Local-energy lower bounds in the M = 0⁻ sector of charges −2, −1, +3 with masses 3, 1, 1 in a plane

Particles 1, 2 and 3 have charges −2, −1, +3 and masses 3, 1, 1, and move in a continuous plane, with 1/r potentials. With ħ = 1,
H = p₁²/6 + p₂²/2 + p₃²/2 − 6/r₁ − 3/r₂ + 2/r₁₂,
where r₁ and r₂ are measured from particle 3 and p₃ = −p₁ − p₂.
The M = 0⁻ sector has angular momentum 0 and odd parity under reflection. It has no s orbitals, so its continuum starts at E∞ = −6, the 2p energy of the pair (1, 3), whose reduced mass is 0.75. Bound the bottom E₁ of its spectrum from below without knowing any higher level, with gaps relative to the binding energy B = E∞ − E₁.

Bounds and the final range are rounded outwards (lower ends down, upper ends up). Gaps come from the printed numbers.

Barta's inequality. Every function of the sector is A times a function of r₁, r₂, r₁₂, with A = x₁y₂ − y₁x₂. Take φ = N exp(−S) with N = A, which needn't be normalizable. Writing ψ = φf gives ⟨H⟩ = ∫ |φ|² Σᵢ|∇ᵢf|²/(2mᵢ) + ⟨Hφ/φ⟩, so E₁ is at least the infimum of the local energy Hφ/φ = V + Σᵢ(ΔᵢS − |∇ᵢS|² + 2∇ᵢS·∇ᵢN/N)/(2mᵢ), as the kinetic energy annihilates N. The poles of the potential V cancel if S's slope in each distance is exactly that pair's reduced mass times its attraction, divided by ½ (in a plane) plus the order of N's zero where that pair meets, here 0.75 × 6/1.5, 0.5 × 3/1.5 and −0.75 × 2/1.5. That gives S₀ = 3r₁ + r₂ − r₁₂ and, with θᵢ the angle at particle i,
Hφ/φ = −23/3 + cos θ₁ + cos θ₂ − 3 cos θ₃.
This is least on a straight line, since a stationary triangle would need all three cosines' coefficients to share a strict sign. With particle 1, 2 or 3 in the middle it is −32/3, −32/3 or −8/3, so E₁ ≥ −32/3. Dropping the repulsion and p₃² gives −26, which is worse. From above, 140 Hylleraas terms give E₁ ≤ −6.17280, which sets the scale B ≈ 0.1728.

Cubic corrections. Take S = S₀ + P/(ℓ² + r₁² + r₂²) with ℓ = 1, where the cubic P leaves those slopes unchanged wherever two particles meet. Hφ/φ is concave in P, so the best P solves a convex problem. Its terms were dropped one at a time, always the one least missed on a sample of triangles. The table admits them in the reverse order, and gives the best bound so far:
term added | E₁ ≥ | gap/B
r₁₂² | −32/3 | 26
r₂(r₁² − r₁₂²) | −32/3 | 26
r₁³ | −9.04 | 17
r₂³ | −8.89 | 16
[r₁r₂(r₁ + r₂ − r₁₂) + r₁₂(r₁² + r₂²)/2] | −8.71 | 15
r₁(r₂² − r₁₂²) | −8.57 | 14
r₁₂³ | −7.43 | 7.3
r₁² | −7.37 | 6.9
r₂² | −7.092 | 5.3
r₁₂(r₁² − r₂²) | −7.092 | 5.3
With all the terms, ℓ = 0.6 gives −7.31, ℓ = 3 gives −7.46 and ℓ = 7 gives −8.77.

Certificates. Clearing denominators turns Hφ/φ − E into a polynomial of degree 11, and its Bernstein coefficients are checked to be nonnegative on boxes of size and shape that cover all triangles, however large. With P's coefficients rounded, which can cost a little,
P = 0.87r₁₂² − 0.87r₁³ − 0.26r₂(r₁² − r₁₂²) proves E₁ ≥ −9.06;
P = 0.668r₁₂² − 1.25r₁³ − 0.992r₂³ − 0.869r₁₂³ − 1.12r₁(r₂² − r₁₂²) − 1.47r₂(r₁² − r₁₂²) + 1.67[r₁r₂(r₁ + r₂ − r₁₂) + r₁₂(r₁² + r₂²)/2] proves E₁ ≥ −7.43;
P = 1.23r₁² + 0.724r₂² + 0.549r₁₂² − 1.46r₁³ − 0.718r₂³ − 0.488r₁₂³ − 0.82r₁(r₂² − r₁₂²) − 1.03r₂(r₁² − r₁₂²) + 1.07[r₁r₂(r₁ + r₂ − r₁₂) + r₁₂(r₁² + r₂²)/2] proves E₁ ≥ −7.096. On a few triangles, the local energy of S₀ compares as follows with that for the last P, whose three parts use the unrounded slopes:
r₁, r₂, r₁₂ | Hφ/φ for S₀ | S's three slopes | V | terms linear in S | quadratic term | Hφ/φ
0.3, 0.6, 0.6 | −7.29 | 3.20, 1.15, −0.161 | −21.67 | 25.90 | −8.88 | −4.65
0.3, 1.5, 1.2 | −10.67 | 3.02, 0.393, 0.281 | −20.33 | 20.92 | −7.29 | −6.70
0.3, 1.5, 1.8 | −2.67 | 3.09, 0.460, 0.333 | −20.89 | 21.23 | −5.71 | −5.37
0.6, 0.3, 0.3 | −10.67 | 2.89, 1.15, −0.499 | −13.33 | 17.41 | −10.47 | −6.39
0.6, 0.9, 1.2 | −5.35 | 2.83, 0.881, 0.227 | −11.67 | 10.98 | −5.84 | −6.53
0.6, 3, 3 | −6.89 | 2.95, 0.0506, 0.418 | −10.33 | 9.84 | −5.98 | −6.47
0.9, 1.2, 1.5 | −6.27 | 2.43, 0.664, 0.330 | −7.83 | 5.99 | −4.79 | −6.63
1.5, 0.6, 1.2 | −9.00 | 1.69, 1.15, 0.130 | −7.333 | 8.001 | −4.533 | −3.865

What holds the cubic bound down at ℓ = 1. The dual optimum (uncertified) is a distribution over the triangles where Hφ/φ is least. Each row merges nearby triangles and shows the heaviest:
weight | r₁, r₂, r₁₂
59% | 0.65, 1.39, 1.63
21% | infinitely large, as 1.00 : 1.00 : ≈ 0 (flat)
8% | ≈ 0, 1.30, 1.30 (flat)
7% | 0.544, 0.544, ≈ 0 (flat)
3% | 0.787, ≈ 0, 0.787 (flat)
2% | 0.335, 0.926, 0.591 (flat)
< 1% | all others

Higher degrees. Take S = S₀ + P/(ℓ² + r₁² + r₂²)ⁿ, with P of degree 2n + 1 and ℓ from a coarse scan:
n | coefficients | ℓ | E₁ ≥ | gap/B | seconds
1 | 10 | 1 | −7.092 | 5.3 | 2
2 | 40 | 0.9 | −6.2214 | 0.28 | 10
3 | 98 | 0.6 | −6.17785 | 0.029 | 90
So −6.17785 ≤ E₁ ≤ −6.17280. The binding energy lies between 0.17280 and 0.17785.